The quadrupole moment Θ_xx of carbon suboxide from energy bounds alone

Carbon suboxide, C₃O₂, has the SMILES O=C=C=C=O, whose order numbers its heavy atoms. It is held planar, with these (y, z) in Å and their images under y → −y and z → −z: O1 (0, −2.45), C2 (0, −1.28), C3 (0, 0). Ĥ is the Coulomb Hamiltonian of 8 electrons (26 more are frozen) in 8 orbitals: 1πg⁴ 2πu⁴ of Hartree–Fock (RHF) in cc-pVDZ, and the span of their 4 most occupied MP2 natural virtuals. Its rounded integrals define a finite-basis problem, not the continuum one. Energies are in mEh, with totals counted from E(RHF) = −263.299 Eh. The Fock levels are 1πg −634, 2πu −405 (56% on C3), 2πg 130 and 3πu 462 (36% on C3). Percentages are uncertified weights of orbitals on atoms and, below, of vectors in excitations i → a of the RHF determinant (only the largest are listed).

ψ is the lowest of 468 ¹Ag states (in D₂h), and A is the quadrupole moment Θ_xx, ½Σq(3x² − r²) over all charges q, about the centre of nuclear charge (in ea₀²). Operators are projected on these states. Enclose ⟨A⟩ in ψ from the concavity of the lowest energy of Ĥ + λA, using a sharp floor under the second level and these trial states, found anew at each λ in fixed orbitals: configuration interaction with at most a given number of unpaired electrons, the seniority. Bounds are rounded outwards. Widths are taken from the printed bounds; other table entries, intermediate steps and diagnostics use unrounded values.

As exceptions, the worked example's bounds on ⟨A⟩, its δ, each λ* and ratios quoted in the text come from the printed numbers. The Ritz bound U is rounded up, and Temple's L down.

Shell by shell, RHF gives −43.010 (nuclei and frozen electrons) + 4×8.253 (1πg) + 4×3.319 (2πu) ≈ 3.28. A's spectrum lies between A₋ = −29.1 and A₊ = 21.5. With ψ as a trial state, the lowest ¹Ag level of Ĥ + λ(A − 3.3) obeys E₀(λ) ≤ E₀(0) + λ(⟨A⟩ − 3.3). So ⟨A⟩ is enclosed by a Ritz bound U ≥ E₀(0) and Temple's L = E − σ²/(β − E) ≤ E₀(±λ), where E and σ are a trial state's mean energy and spread. β is the second level (at λ = 0, 85% 1πg → 2πg) rounded down, and is proved by an untimed Cholesky factorization after lifting the lowest state. λ is in mEh per ea₀².

Seniority 0 (70 functions) has U = −38.9. At λ = 20, L = −39.85 − 303.91²/(297 + 39.85) ≈ −314.1, so ⟨A⟩ ≥ 3.3 + (−314.1 + 38.9)/20 ≈ −11. At λ = −20, L = −38.64 − 299.33²/(362 + 38.64) ≈ −262.3, so ⟨A⟩ ≤ 3.3 + (−38.9 + 262.3)/20 ≈ 15.
λ | E | σ | β | L | ⟨A⟩
−100 | −54.1 | 538 | −342 | none | –
−50 | −39.0 | 467 | 154 | −1170.7 | ≤ 26
−20 | −38.6 | 299 | 362 | −262.3 | ≤ 15
−10 | −38.8 | 268 | 364 | −217.2 | ≤ 22
−5 | −38.9 | 260 | 359 | −208.9 | ≤ 38
0 | −39.0 | 258 | 352 | −209.1 | –
5 | −39.1 | 262 | 342 | −218.8 | ≥ −33
10 | −39.3 | 271 | 330 | −238.2 | ≥ −17
20 | −39.9 | 304 | 297 | −314.1 | ≥ −11
50 | −42.5 | 466 | 130 | −1301.1 | ≥ −22
100 | −56.5 | 655 | −385 | none | –

Summed over excited states, the uncertified curvature −E₀″(0) is χ = 2×1.75²/566 (41% 1πg → 2πg) + 2×6.22²/772 (44% 1πg → 2πg) + 2×1.31²/872 (55% 1πg² → 2πg²) + 2×1.29²/902 (33% 2πu² → 2πg²) + … ≈ 0.122. If the uncertainty δ = U − L(0) = 170.2 and χ stayed constant, ±λ would give a width of 2δ/λ + χλ, which is least, 13, at λ* = √(340.4/0.122) ≈ 53. At the two best λ, though, E − L is 270 and 220. Of the actual 26, rounding aside, about 68% comes from the errors of L, 22% from the error of U and the rest from curvature. Upper bounds E cannot replace L: doing so at λ = ±100 would claim [3.12, 3.45], and miss the true 2.93.

For each trial space, trying round λ in a range set by λ*, the excitation gap and A's spread, and with the width in units of 0.347, the distance from RHF's 3.276 to the uncertified true 2.929:
trial | dimension | ms each | δ | λ* | best λ tried | lower | upper | width
RHF | 1 | <0.1 | 340 | 75 | ±20 | −22 | A₊ | 130
seniority 0 | 70 | 0.4 | 170 | 53 | ±20 | −11 | 15 | 75
seniority 2 | 150 | 0.9 | 170 | 53 | ±50 | −3 | 9 | 35
seniority 4 | 414 | 7 | 2.9 | 6.9 | ±5 | 2.0 | 4.0 | 5.8
seniority 6 | 454 | 9 | 2.3 | 6.1 | ±5 | 2.1 | 3.7 | 4.6

From seniority 0 to seniority 6, δ shrinks 74-fold and the width 16-fold. Every interval contains the RHF value, 3.28, so the direction of the correlation shift is not decided. ⟨A⟩ is positive, as seniority 4 is the first to prove. Of the uncertified shift, −0.347, changes of occupation (chiefly 1πg −0.041, 2πu −0.123, 2πg +0.122 and 3πu +0.042) supply −0.045. The other −0.302 is off-diagonal, A_pq times the density matrix, with its largest terms from 1πg–2πg (2×3.66×(−0.0452) ≈ −0.33), 1πg–2πg (2×3.15×(−0.0452) ≈ −0.28) and 2πu–3πu (2×2.55×0.0322 ≈ 0.16).